A ground-state mean from energy bounds: the cluster model in a field on an infinite decorated chain of three sites per cell

Each site has a spin ½ with Pauli matrices X, Y, Z, and a string is a product of these. H is the sum of h over all shifts of the site numbers by multiples of 3. Its ground-state energy is e₀ for each copy of h. Enclose ⟨O⟩ in any ground state that those shifts leave unchanged, for
  h = −Z₂Z₃X₄Z₆ − X₂Z₃Z₄ − Z₃Z₄Z₅X₆Z₇Z₉ − 3X₁ − 3X₂ − 3X₃
    O = Z₂Z₃X₄Z₆

Bounds are rounded outwards (lower ones down, upper ones up). Percentages come from the rounded numbers as printed.

For an upper bound, take these blocks side by side (unnormalized, with Z = 1 on ↑), repeated every three sites:
  |↑⟩ + |↓⟩ on site 2, with ⟨X₂⟩ = 1, ⟨Z₂⟩ = 0
  6|↑↑⟩ + 5|↑↓⟩ + 5|↓↑⟩ + 6|↓↓⟩ on sites 3 and 4, with ⟨X₃⟩ = ⟨X₄⟩ = 60/61, ⟨Z₃⟩ = ⟨X₃Z₄⟩ = ⟨Z₃X₄⟩ = 0, ⟨Z₃Z₄⟩ = 11/61
A term's mean is the product of its parts' means in the blocks. This gives ⟨h⟩ = −11/61 − 3·(60/61) − 3 − 3·(60/61) = −554/61 ≤ −9.0819.

From here on, consider only states that H's shifts leave unchanged, so that a string and its shifts have the same mean. If K = h + λO has ⟨K⟩ ≥ L in every such state, then in a ground state λ⟨O⟩ is at least L minus the trial energy.

For λ = 1, K = −X₂Z₃Z₄ − Z₃Z₄Z₅X₆Z₇Z₉ − 3X₁ − 3X₂ − 3X₃. On any set of mutually anticommuting strings P, Σ⟨P⟩² ≤ 1, because the operator Σ⟨P⟩P has the mean Σ⟨P⟩² and squares to that same number. These inequalities can be added with weights. The weighted sets
  2 × {X₂Z₃Z₄, X₃}
  1 × {X₂Z₃Z₄, X₄}
  1 × {Z₃Z₄Z₅X₆Z₇Z₉, X₄}
  2 × {Z₃Z₄Z₅X₆Z₇Z₉, X₅}
add up to 3⟨X₂Z₃Z₄⟩² + 3⟨Z₃Z₄Z₅X₆Z₇Z₉⟩² + 2⟨X₁⟩² + 2⟨X₂⟩² + 2⟨X₃⟩² ≤ 6. By Cauchy–Schwarz, with each squared coupling divided by its coefficient in that sum,
  ⟨K⟩² ≤ 6·(1/3 + 1/3 + 9/2 + 9/2 + 9/2) = 85,
so ⟨O⟩ ≥ (−√85 + 9.0819) ≥ −0.138.

For λ = −3, K = −4Z₂Z₃X₄Z₆ − X₂Z₃Z₄ − Z₃Z₄Z₅X₆Z₇Z₉ − 3X₁ − 3X₂ − 3X₃. The weighted sets
  1 × {X₂Z₃Z₄, X₄}
  2 × {Z₂Z₃X₄Z₆, X₂}
  2 × {Z₂Z₃X₄Z₆, X₃}
  1 × {Z₃Z₄Z₅X₆Z₇Z₉, X₄}
add up to 4⟨Z₂Z₃X₄Z₆⟩² + ⟨X₂Z₃Z₄⟩² + ⟨Z₃Z₄Z₅X₆Z₇Z₉⟩² + 2⟨X₁⟩² + 2⟨X₂⟩² + 2⟨X₃⟩² ≤ 6. By Cauchy–Schwarz,
  ⟨K⟩² ≤ 6·(16/4 + 1 + 1 + 9/2 + 9/2 + 9/2) = 117,
so ⟨O⟩ ≤ (√117 − 9.0819)/3 ≤ 0.579.

Hence −0.138 ≤ ⟨O⟩ ≤ 0.579, which is 36% of [−1, 1]. Numerically (uncertified, on a ring of 12 sites) ⟨O⟩ ≈ 0.110.